Is Seidl's plan optimal for four particles with a Lorentzian repulsion?

On a continuous line, the unit cells from x = 0 to 13 have constant densities ρ = A 0.6, B 0.55, C 0.45, D 0.4, E 0.35, F 0.3, G 0.3, H 0.25, J 0.2, K 0.2, L 0.15, M 0.15, P 0.1. Pairs at distance d repel with w = 9/(d² + 9). V is the least mean repulsion of any plan, a joint distribution of the 4 positions with density ρ.

Bounds on V are rounded outwards (lower ones down, upper ones up), and percentages come from the printed numbers. Numbers after “at least” are rounded down, and those after “within” up, as is the constant κ.

With ∫xρ = 18.85 and ∫x²ρ ≈ 136.83, the mean d² of a pair is at most about (2/3)(136.83 − 355.32/4) = 32.0, which would need a fixed centre of mass. As w is falling and convex in d², V ≥ 1.317.

The running totals of ρ are 0.6, 1.15, 1.6, 2, 2.35, 2.65, 2.95, 3.2, 3.4, 3.6, 3.75, 3.9, 4. Seidl's plan puts particles where they reach t, t + 1, t + 2 and t + 3, for t uniform in (0, 1), moving linearly through
t | positions | repulsion, at the unrounded positions
0 | 0, 1.73, 4, 7.2 | 2.593
0.15 | 0.25, 2, 4.43, 7.8 | 2.480
0.2 | 0.33, 2.11, 4.57, 8 | 2.444
0.35 | 0.58, 2.44, 5, 8.75 | 2.311
0.4 | 0.67, 2.56, 5.17, 9 | 2.265
0.6 | 1, 3, 5.83, 10 | 2.096
0.65 | 1.09, 3.13, 6, 10.33 | 2.045
0.75 | 1.27, 3.38, 6.33, 11 | 1.951
0.9 | 1.55, 3.75, 6.83, 12 | 1.824
0.95 | 1.64, 3.88, 7, 12.5 | 1.768
1 | 1.73, 4, 7.2, 13 | 1.711
Integrating over t gives V ≤ 2.17310. The plan would be optimal if w were convex in d, but w is concave below d ≈ 1.73. The tangent at d = 3 stays under w down to 0, and using it on that stretch makes w convex and gives V ≥ 2.14136. The two differ because neighbours come within 1.73.

A plan on cell centres becomes a continuous one, with the same distances, when all particles slide together across their cells. This one gives V ≤ 2.203:
probability | cells | d | repulsion, rounded
0.1 | ABEH | 1, 4, 7, 3, 6, 3 | 0.900 + 0.360 + 0.155 + 0.500 + 0.200 + 0.500 = 2.615
0.05 | ACEH | 2, 4, 7, 2, 5, 3 | 0.692 + 0.360 + 0.155 + 0.692 + 0.265 + 0.500 = 2.664
0.15 | ACEJ | 2, 4, 8, 2, 6, 4 | 0.692 + 0.360 + 0.123 + 0.692 + 0.200 + 0.360 = 2.427
0.05 | ACFJ | 2, 5, 8, 3, 6, 3 | 0.692 + 0.265 + 0.123 + 0.500 + 0.200 + 0.500 = 2.280
0.2 | ACFK | 2, 5, 9, 3, 7, 4 | 0.692 + 0.265 + 0.100 + 0.500 + 0.155 + 0.360 = 2.072
0.05 | ADFL | 3, 5, 10, 2, 7, 5 | 0.500 + 0.265 + 0.083 + 0.692 + 0.155 + 0.265 = 1.960
0.05 | BBEH | 0, 3, 6, 3, 6, 3 | 1.000 + 0.500 + 0.200 + 0.500 + 0.200 + 0.500 = 2.900
0.1 | BDGL | 2, 5, 9, 3, 7, 4 | 0.692 + 0.265 + 0.100 + 0.500 + 0.155 + 0.360 = 2.072
0.15 | BDGM | 2, 5, 10, 3, 8, 5 | 0.692 + 0.265 + 0.083 + 0.500 + 0.123 + 0.265 = 1.928
0.05 | BDGP | 2, 5, 11, 3, 9, 6 | 0.692 + 0.265 + 0.069 + 0.500 + 0.100 + 0.200 = 1.826
0.05 | BDHP | 2, 6, 11, 4, 9, 5 | 0.692 + 0.200 + 0.069 + 0.360 + 0.100 + 0.265 = 1.686

For a lower bound, take any plan and round each coordinate up or down at random, independently and without bias, to a mesh of spacing h. That adds a variance of h²/6 on average, so if w″ ≤ κ the repulsion rises by at most κh²/6 for each pair, or κh² in all. Here w″ peaks at d² = 9, and κ = 0.0556 suffices. Whatever the plan, each cell's weight goes equally to its ends, giving node occupations m. So for any potential u on the nodes, the rounded plan costs at least the mesh bound, Σmu + min(repulsion − Σu), minimized over all their configurations. For h = 1, with an optimal u rounded:
x = 0, 1, 2, 3, 4, 5, 6, 7, 8, 9, 10, 11, 12, 13: m = 0.3, 0.575, 0.5, 0.425, 0.375, 0.325, 0.3, 0.275, 0.225, 0.2, 0.175, 0.15, 0.125, 0.05; u = 0.838, 1.165, 1.435, 1.464, 1.444, 1.296, 1.149, 1.039, 0.803, 0.595, 0.386, 0.242, 0.101, 0
Rounded down, Σmu is 4.2702 and the minimum is −2.0927, with particles at 1, 3, 6 and 9.

Finer meshes, with upper bounds from sliding plans across cells of side h (the best of which stands for V in gap/V), give
h | nodes | mesh bound | κh², rounded up | V ≥ | V ≤ | gap/V | time
1 | 14 | 2.177 | 0.056 | 2.121 | 2.203 | 3.8% | 0.01 s
1/2 | 27 | 2.1719 | 0.0139 | 2.1580 | 2.1811 | 1.1% | 0.03 s
1/4 | 53 | 2.1728 | 0.0035 | 2.1693 | 2.1744 | 0.23% | 0.3 s
1/8 | 105 | 2.17266 | 0.00087 | 2.17179 | 2.17313 | 0.062% | 2 s

The best of these bounds are 2.17179 ≤ V ≤ 2.17310, so Seidl's plan is within 0.061%, but not proved optimal. Changing the range in w = s/(d² + s), and taking the better of the mesh h = 1/8 and the bounds from Seidl's plan:
s | V ≥ | V ≤ | Seidl's plan | which is
1 | 0.4692 | 0.4693 | 0.4693 | optimal, as the tangent at d = 1 leaves w unchanged at all its distances
4 | 1.3524 | 1.3537 | 1.3537 | within 0.097%, but not proved optimal
25 | 3.36044 | 3.36117 | 3.37168 | too high by at least 0.31%
81 | 4.59032 | 4.59072 | 4.62892 | too high by at least 0.83%